Weighted cluster bounds for the Kondo lattice model on a two-dimensional net with four-rings, hexagons and three sites per cell at n = 1

Spin-½ electrons move on an infinite two-dimensional lattice with sites A, B and C in each cell. Each site i also has a localized spin ½, labelled i′. Each cell's bonds, with the far end's cell offset in brackets, are of two types:
  α: A–C, B–C, A–C(0,1), C–B(0,1)
  β: A–B(1,1)
Coordination numbers are 3 for A and B, and 4 for C.

  H = −Σ_bonds t T_ij + Σ_sites J_K S_i·S_i′,

with T_ij = Σ_σ (c†_iσ c_jσ + h.c.) and S_i the spin at i. Here t = 1 and J_K = 3. There is n = 1 electron per site, and e is the ground-state energy per site. How well do clusters of 2 to 5 sites, and stars, bound e from below?

Bounds are rounded outwards (lower ones down, upper ones up), and levels are rounded down unless marked “about”. Unless stated otherwise, gaps and percentages come from the printed numbers.

Single bonds. Sharing each site's terms equally among its bonds writes H as a sum of two-site operators h.
  α, 4 per cell (1 = A, 2 = C): h = −T_12 + S_1·S_1′ + 0.75 S_2·S_2′. With N = 0 to 4 electrons the lowest levels are 0, −1.5075, −2.2242, −1.5075 and 0.
  β, 1 per cell (1 = A, 2 = B): h = −T_12 + (S_1·S_1′ + S_2·S_2′). The levels are 0, −0.25 − 0.5√7 ≥ −1.5729, −2.3074, −0.25 − 0.5√7 ≥ −1.5729 and 0.
The minima add, so e ≥ [4 × (−2.2242) − 2.3074]/3 ≥ −3.7348.

Stars. Give each site its own terms and half of each of its bonds. Its neighbours then enter through a single orbital 2, with hopping ½√(Σt²).
  A and B: Σt² = 3 × 1², so h = −√0.75 T_12 + 3 S_1·S_1′, with lowest levels 0, −1.125 − 0.125√129 ≥ −2.5448, −2.6315, −1.125 − 0.125√129 ≥ −2.5448 and 0 for N = 0 to 4.
  C: Σt² = 4 × 1², so h = −T_12 + 3 S_1·S_1′, with lowest levels 0, −1.125 − 0.125√145 ≥ −2.6302, −2.7711, −1.125 − 0.125√145 ≥ −2.6302 and 0 for N = 0 to 4.
So e ≥ [2 × (−2.6315) − 2.7711]/3 ≥ −2.6781.

Upper bounds come from trial states. Uncorrelated sites, filled at random so as to minimize just the on-site terms, have energy −2.25. A Fermi sea among frozen local spins (hardly any net spin) gives e ≤ −1.7903. Separate strips holding 4/5 of the bonds, in matrix-product states of bond dimension 120, give e ≤ −2.5482. A gap is the distance from a lower bound to −2.5482, relative to the energy −2.25 + 2.5482 = 0.2982 gained over the uncorrelated sites.

Anderson's clusters. Averaging a ground state over the lattice's symmetries keeps its energy and gives equivalent terms equal means. The equivalent sites are A ~ B. So if a cluster operator h has the same total coefficient, for each type of term, as one cell of H, then 3e = ⟨h⟩, which is at least the lowest level λ of h over all sectors of particle number and Sᶻ. Particle–hole symmetry makes a chemical potential unnecessary. A cluster's means refer to the lowest state of h, or to a mixture if there are several. The table gives the lower bound on e when each total is shared equally, and when the shares are optimized. Sites are named by position, so B10 is site B of cell (1,0).
row | sites | shape | bonds | largest sector | equal weights | optimized | gap | seconds
(a) | A00 C00 B11 | path | 1α 1β | 56 | −3.6756 | −3.2711 | 242% | <0.1
(b) | A00 C00 C01 B11 | star | 2α 1β | 346 | −3.1718 | −2.8540 | 103% | 0.1
(c) | A00 C00 B01 C01 B11 | 4-ring, one dangling site | 4α 1β | 2252 | −2.8720 | −2.7483 | 67% | 1
Optimized, (b) with 4 sites beats every equal-weight row. No row reaches the star bound.

Number the sites as listed, from 1. Row (a) has bonds α 12, β 13. Its optimized weights round to
  h = −4 T_12 − T_13 + 6 S_1·S_1′ + 3 S_2·S_2′.
With 0, 1, 2, … electrons the lowest levels are about 0.00, −7.06, −9.803, −9.813, −9.803, −7.06, 0.00. The proved minimum gives e ≥ −9.8133/3 = −3.2711.

Row (b) has bonds α 12 13, β 14. Its optimized weights round to
  h = −4(T_12 + T_13)/2 − T_14 + 6 S_1·S_1′ + 3(S_2·S_2′ + S_3·S_3′)/2.
The levels are about 0.00, −6.02, −7.50, −8.544, −8.562, −8.544, −7.50, −6.02, 0.00. The proved minimum gives e ≥ −8.5619/3 ≥ −2.8540.

Row (c) has bonds α 12 14 23 34, β 15. In its certificate, h is the sum over rows of the coefficient times the average of the operators.
operators | equal share | mean at equal shares (uncertified) | optimized coefficient, rounded
T_ij on α bonds, total −4:
  T_12, T_14 | 1/2 | 0.68 | −3.16
  T_23, T_34 | 1/2 | 0.73 | −0.84
S_i·S_i′ on A and B, total 6:
  S_1·S_1′ | 1/3 | −0.49 | 5.77
  S_3·S_3′ | 1/3 | −0.55 | 0.23
  S_5·S_5′ | 1/3 | −0.66 | 0
The terms that leave no choice add −T_15 + 3(S_2·S_2′ + S_4·S_4′)/2.
The levels are about 0.00, −5.45, −6.89, −8.02, −8.218, −8.245, −8.218, −8.02, −6.89, −5.45, 0.00. The proved minimum gives e ≥ −8.2449/3 = −2.7483. Equal weights let ⟨S_1·S_1′⟩ exceed ⟨S_5·S_5′⟩ by 0.17, and the optimum brings both to about −0.56.

Reweighting (c) gains 0.1237, or 38% of its gap at equal weights. By the unrounded bounds of separate runs, reweighting only S_i·S_i′ gives 56% of that gain and only T_ij gives under 1%.

The gap 0.2001 of (c) splits among the terms of H by the difference of their uncertified means:
term | coefficient per site | mean in the bound | in the best trial state | part of the gap
T_ij on α bonds | −4/3 | 0.6310 | 0.4425 | 0.2513
T_ij on β bonds | −1/3 | 0.5468 | 0.0000 | 0.1823
S_i·S_i′ on A and B | 2 | −0.5621 | −0.6759 | −0.2276
S_i·S_i′ on C | 1 | −0.6005 | −0.6065 | −0.0060
These approximate parts add up to 0.2000.

Result: −2.6781 ≤ e ≤ −2.5482, a gap of 44%. The lower bound comes from the stars, as worked above.